54 particles with the logarithmic repulsion −ln r in a periodic 2D cell

54 identical classical particles lie in a periodic cell of area 54, which is a 60° rhombus. They and their images interact by v(r) = −ln r, in a uniform neutralizing background. Enclose e₀, the least value of the energy per particle e.

Bounds, including those on the frustration, are rounded outwards (lower ones down, upper ones up). Gaps come from the printed bounds.

The edges are 7.896, 7.896, and the wave exp(2πik·x) with indices (n₁ n₂) has k² = q/46.765, where q = n₁² + n₂² − n₁n₂. Take Ewald's split v = s + w with s = ½E₁(πr²), and let a hat denote the Fourier transform. Then e = b + ½ Σ s(r) + ½ Σ m ŵ(k). The first sum is over a particle's partners and images, averaged over particles, and the second over k ≠ 0, with m = |Σ exp(2πik·x)|²/2916. The constant is b = [−ŝ(0) − w(0)]/2 = −0.680486. Both sums are nonnegative, so e₀ ≥ −0.6805.

A Bravais lattice fits if its reciprocal basis has integer indices with determinant ±54. The best found are:
basis | q | first three r (partners) | ½ Σ s | ½ Σ m ŵ | e, at most
(5 −3) (8 6) | 49, 52 | 1.024 (2), 1.054 (2), 1.161 (2) | 0.00946 | 0.01172 | −0.65930
(1 7) (8 2) | 43, 52 | 0.959 (2), 1.054 (2), 1.316 (2) | 0.01142 | 0.01443 | −0.65463
(7 2) (1 8) | 39, 57 | 0.913 (2), 1.104 (2), 1.34 (2) | 0.013287 | 0.017096 | −0.6501
(7 4) (3 −6) | 37, 63 | 0.889 (2), 1.161 (2), 1.275 (2) | 0.0146 | 0.0191 | −0.6467
None of 304 numerical descents beats the first.

Following Delsarte and Yudin, move a function g(x) = Σ g_k cos(2πk·x)/54 from the first sum to the second. Both stay nonnegative if g lies below s summed over images and g_k ≥ −ŵ(k), and the bound rises by [g₀ − g(0)]/2. Linear programs find g, and Taylor bounds on boxes prove the inequality. Gaps are relative to the 0.0212 between b and the upper bound. Unused waves have g_k = 0, so their ½ Σ m ŵ is dropped, which is listed for the best trial on the same scale. The relaxed (dual) optimum can give an unused wave an impossible m ≤ −0.002, and the first with k² < 5.5 is named.
q up to | waves | lower bound | gap | dropped | violated | seconds
13 | 54 | −0.6791 | 93% | 55% | m(4 4) = −0.37 | 0.2
31 | 120 | −0.6729 | 64% | 55% | m(6 6) = −0.27 | 0.2
52 | 198 | −0.6699 | 50% | 8.1% | m(9 6) = −0.034 | 0.6
103 | 378 | −0.66061 | 6.2% | under 0.1% | m(12 7) = −0.16 | 0.3
157 | 582 | −0.66040 | 5.2% | under 0.1% | m(14 11) = −0.013 | 1.2
229 | 846 | −0.66039 | 5.1% | under 0.1% | m(17 13) = −0.019 | 0.9
So −0.66039 ≤ e₀ ≤ −0.65930.

Some waves of the best certificate, with m averaged over those related by symmetry (uncertified; 0 means zero within the solvers' tolerance):
indices | number | q | k | ŵ | ŵ + g_k | m, relaxed | m, trial
(1 1) | 6 | 1 | 0.146 | 6.96 | 6.96 | 0 | 0
(2 1) | 6 | 3 | 0.253 | 2.03 | 2.03 | 0 | 0
(2 2) | 6 | 4 | 0.292 | 1.42 | 1.42 | 0 | 0
(6 4) | 12 | 28 | 0.774 | 0.0405 | 0.0267 | 0 | 0
(6 5) | 12 | 31 | 0.814 | 0.0299 | 0.0169 | 0 | 0
(6 6) | 6 | 36 | 0.877 | 0.0184 | 0.00735 | 0 | 0
(7 4) | 12 | 37 | 0.889 | 0.0168 | 0.00650 | 0 | 0
(7 5) | 12 | 39 | 0.913 | 0.0139 | 0.00441 | 0 | 0
(7 6) | 12 | 43 | 0.959 | 0.00963 | 0.0017 | 0 | 0
(8 4) | 6 | 48 | 1.013 | 0.00617 | 0.00036 | 0 | 0
(7 7) | 6 | 49 | 1.024 | 0.00565 | 0.00014 | 0 | 0
(8 5) | 12 | 49 | 1.024 | 0.00565 | 0.00025 | 0 | 0.17
(8 6) | 12 | 52 | 1.054 | 0.00435 | 0 | 0.29 | 0.17
(8 7) | 12 | 57 | 1.104 | 0.00284 | 0 | 0.18 | 0
(9 5) | 12 | 61 | 1.142 | 0.00203 | 0 | 0.026 | 0
(9 6) | 12 | 63 | 1.161 | 0.00172 | 0.00016 | 0 | 0.17
(8 8) | 6 | 64 | 1.170 | 0.00158 | 0.00040 | 0 | 0
(9 7) | 12 | 67 | 1.197 | 0.00123 | 0.00045 | 0 | 0
(9 8) | 12 | 73 | 1.249 | 0.000756 | 0.00086 | 0 | 0
(10 5) | 6 | 75 | 1.266 | 0.000644 | 0.00054 | 0 | 0
Over all waves, and from unrounded values, the trial's ½ Σ (ŵ + g_k) m is 48% of the gap, with 23% from (8 5), and its pairs' s − g is the rest.

The infinite triangular crystal has e = −0.660559. This cell provably frustrates it, by between 0.00016 and 0.0013 per particle.